Free energy of the hard-core lattice gas on the stacked square–octagon lattice

The infinite stacked square–octagon lattice has sites A, B, C and D in each cell (x,y,z). The bonds are A–A(0,0,1), A–B, A–C, A–D(0,−1,0), B–B(0,0,1), B–C(−1,0,0), B–D, C–C(0,0,1), C–D, D–D(0,0,1) and their translates, where a bare letter means cell 0. Each site holds n = 0 or 1 particles. The Boltzmann weight has a factor (1 − nᵢnⱼ) for each bond and (1/4)^nᵢ for each site. Z sums these weights on a box of N sites with free boundaries. Bound p = lim (ln Z)/N, which is −βf per site.

Bounds are rounded outwards (lower ones down, upper ones up). Gaps and percentages come from the printed numbers.

Label sublattices by x + y + z mod 2, and give the states 0, 1 independent probabilities (4/5, 1/5) on A₀, B₁, C₁ and D₀; (1, 0) on A₁, B₀, C₀ and D₁, which breaks no exclusion. By Gibbs–Bogoliubov, p is at least any state's entropy plus its mean log weight, here 0.2502 + (1/10) ln(1/4), so p ≥ 0.1115.

Order the sites by z, then y, then x, then letter, and write the weight as a product of one factor W per site, which depends on that site and on a few earlier ones, its shield. Summing over the last site turns its W into a number R(shield), and so on backwards, so each site multiplies Z by between min R and max R. Moving a positive factor from some sites in one W to their translates in another leaves p unchanged, and can make R more even. Each site is numbered 0, and its shield 1, 2, … is the first k of its list, but always includes those before the semicolon, with which it interacts.
A: D(0,−1,0), A(0,0,−1); C(−1,0,0), C(0,0,−1), B(0,0,−1), D(0,0,−1), B(1,0,−1), A(0,1,−1), D(1,−1,0), D(1,0,−1)
B: A, C(−1,0,0), B(0,0,−1); D(0,0,−1), A(0,1,−1), C(0,0,−1), D(−1,0,0), D(0,−1,0), B(0,1,−1), C(0,1,−1)
C: A, C(0,0,−1); B, B(1,0,−1), D(0,0,−1), D(1,−1,0), D(1,0,−1), A(1,0,−1), A(0,1,−1), C(1,0,−1)
D: C, B, D(0,0,−1); A(0,1,−1), C(0,1,−1), B(0,1,−1), D(0,1,−1), A, B(1,1,−1), C(−1,1,−1)
States that break an exclusion within the shield cannot occur, and are left out.

With nothing moved, only the sites that interact with site 0 matter.
A: W = (1 − n₀n₁)(1 − n₀n₂) · (1/4)^n₀, so R(00) = 1 + 1/4 = 5/4, R(01) = R(10) = R(11) = 1.
B: W = (1 − n₀n₁)(1 − n₀n₂)(1 − n₀n₃) · (1/4)^n₀, so R(000) = 1 + 1/4 = 5/4, and otherwise R = 1.
C: W = (1 − n₀n₁)(1 − n₀n₂) · (1/4)^n₀, so R(00) = 1 + 1/4 = 5/4, R(01) = R(10) = R(11) = 1.
D: W = (1 − n₀n₁)(1 − n₀n₂)(1 − n₀n₃) · (1/4)^n₀, so R(000) = 1 + 1/4 = 5/4, and otherwise R = 1.
Hence 1 × 1 × 1 × 1 ≤ e^(4p) ≤ 5/4 × 5/4 × 5/4 × 5/4, and 0.000 ≤ p ≤ 0.224.

At k = 2, move factors from 2 of A to 0 of A; 1 of A to 0 of D; 3 of B to 0 of B; 1 of C to 0 of A; 2 of C to 0 of C; 2 of D to 0 of B; 1 of D to 0 of C and 3 of D to 0 of D.
A: W = (1 − n₀n₁)(1 − n₀n₂) · (1/4)^n₀ · (10/11)^(n₀ − n₁ − n₂) · (9/10)^n₀, so R(00) = 1 + 9/44 = 53/44, R(01) = R(10) = 11/10, R(11) = 121/100.
B: W = (1 − n₀n₁)(1 − n₀n₂)(1 − n₀n₃) · (1/4)^n₀ · (5/6)^(n₀ − n₃) · (14/15)^n₀, so R(000) = 1 + 7/36 = 43/36, R(010) = R(100) = R(110) = 1, and otherwise R = 6/5.
C: W = (1 − n₀n₁)(1 − n₀n₂) · (1/4)^n₀ · (10/9)^(−n₀ + n₁ + n₂) · (14/15)^n₀, so R(00) = 1 + 21/100 = 121/100, R(01) = R(10) = 10/9, R(11) = 100/81.
D: W = (1 − n₀n₁)(1 − n₀n₂)(1 − n₀n₃) · (1/4)^n₀ · (10/11)^n₀ · (15/14)^(−n₀ + n₁ + n₂ + n₃), so R(000) = 1 + 0.212 = 1.212, R(001) = R(010) = R(100) = 1.071, R(011) = R(101) = R(110) = 1.148, R(111) = 1.230.
Hence, rounding outwards, 11/10 × 1 × 10/9 × 1.071 ≤ e^(4p) ≤ 121/100 × 6/5 × 100/81 × 1.230, and 0.067 ≤ p ≤ 0.198.

Next, arbitrary moved factors are optimized for each side separately, the lower one by a local search. The upper bound is then the Markov entropy decomposition, which replaces the entropy per site by that of a site given its shield. Gaps are relative to Δ ≈ 0.161, the midpoint of the best bounds.
k | shield states | p ≥ | p ≤ | gap/Δ | time
2 | 24 | 0.155 | 0.189 | 21% | 0.07 s
3 | 30 | 0.155 | 0.178 | 14% | 0.08 s
4 | 45 | 0.155 | 0.169 | 8.7% | 0.1 s
5 | 75 | 0.1567 | 0.1615 | 3.0% | 0.1 s
6 | 130 | 0.1584 | 0.1615 | 1.9% | 0.1 s
7 | 198 | 0.1593 | 0.1615 | 1.4% | 0.1 s
8 | 305 | 0.1597 | 0.1613 | 0.99% | 0.2 s
9 | 524 | 0.16022 | 0.16120 | 0.61% | 0.3 s
10 | 828 | 0.16023 | 0.16099 | 0.47% | 0.4 s

The Bethe approximation, 0.16000, lies 0.14% of Δ below the best lower bound. At k = 9, the upper bound is 0.224 with nothing moved, 0.1883 with one-site factors, 0.16163 with pairs, 0.16121 with triples and 0.16120 with four-site factors, as with all factors.

The local distribution that attains the k = 10 upper bound has, uncertified, ⟨nᵢ⟩ = 0.115, against 0.100 in the product state. With the weight (1/4)^(nᵢ) changed to w^(nᵢ), w = 5/22 gives p ≤ 0.15032 and w = 11/40 gives p ≤ 0.17223. As p is convex in ln w, with slope ⟨nᵢ⟩, chords to p ≥ 0.16023 prove 0.103 ≤ ⟨nᵢ⟩ ≤ 0.126, averaged over sites. For the entropy s = p − ⟨nᵢ⟩ ln(1/4) that means 0.303 ≤ s ≤ 0.336, out of ln 2 = 0.693.